The critical coupling of an exponential well

A particle in three dimensions has H = p² − λv, with ħ = 1, v = q(1 − q)² and q = e^(−r). Enclose the coupling λ₁ above which it has a negative level.

Bounds are rounded outwards (lower ones down, upper ones up), and β is rounded up. Gaps and percentages come from the rounded numbers as printed.

The lowest state is an s wave. Let f = rψ, which vanishes at r = 0 and is bounded at zero energy. Let G invert f ↦ −f″; here Gqⁿ = (1 − qⁿ)/n². Then 1/λ₁ is the top eigenvalue of the positive Birman–Schwinger operator K = Gv. The trace of K is ∫rv dr = 11/18, so λ₁ ≥ 18/11 > 1.6363.

For f > 0 and g = Kf, −g″ = vf, so Barta's inequality and the Rayleigh quotient of g give inf f/g ≤ λ₁ ≤ ∫vfg/∫vg². Integrals use ∫qⁿ dr = 1/n.

With f = 1 − q, vf = q − 3q² + 3q³ − q⁴ and g = (1/48)h, where h = 25 − 48q + 36q² − 16q³ + 3q⁴.
  (25 − 23q + 13q² − 3q³)(f/g − 48/25) = 1104q/25 − 624q²/25 + 144q³/25 = (144/25)q(q − 13/6)² + 428q/25 ≥ 0
  ∫vfh = 25 − 123/2 + 85 − 293/4 + 207/5 − 31/2 + 25/7 − 3/8 = 1217/280
  ∫vh² = 625 − 1825 + 9529/3 − 3716 + 15598/5 − 5830/3 + 6334/7 − 310 + 673/9 − 57/5 + 9/11 = 331438/3465
So λ₁ ≥ 48/25 = 1.92 and λ₁ ≤ 48·(1217/280)/(331438/3465) < 2.1811.

By the trace, K's other eigenvalues are at most 11/18 − 165719/361449 ≤ 0.16 = β. This f has ∫vf² = 1 − 2 + 2 − 1 + 1/5 = 1/5, and Temple's inequality for K gives λ₁ ≥ (∫vfg − β∫vf²)/(∫vg² − β∫vfg) = (1217/13440 − 0.16·(1/5))/(165719/3991680 − 0.16·(1217/13440)) > 2.1662.

So 2.1662 ≤ λ₁ ≤ 2.1811, a gap of 0.68% of λ₁ itself. Numerically (uncertified) λ₁ ≈ 2.17684. On the same scale the lower bounds 1.6363, 1.9200 and 2.1662 miss it by 25%, 12% and 0.49%, and the upper by 0.20%.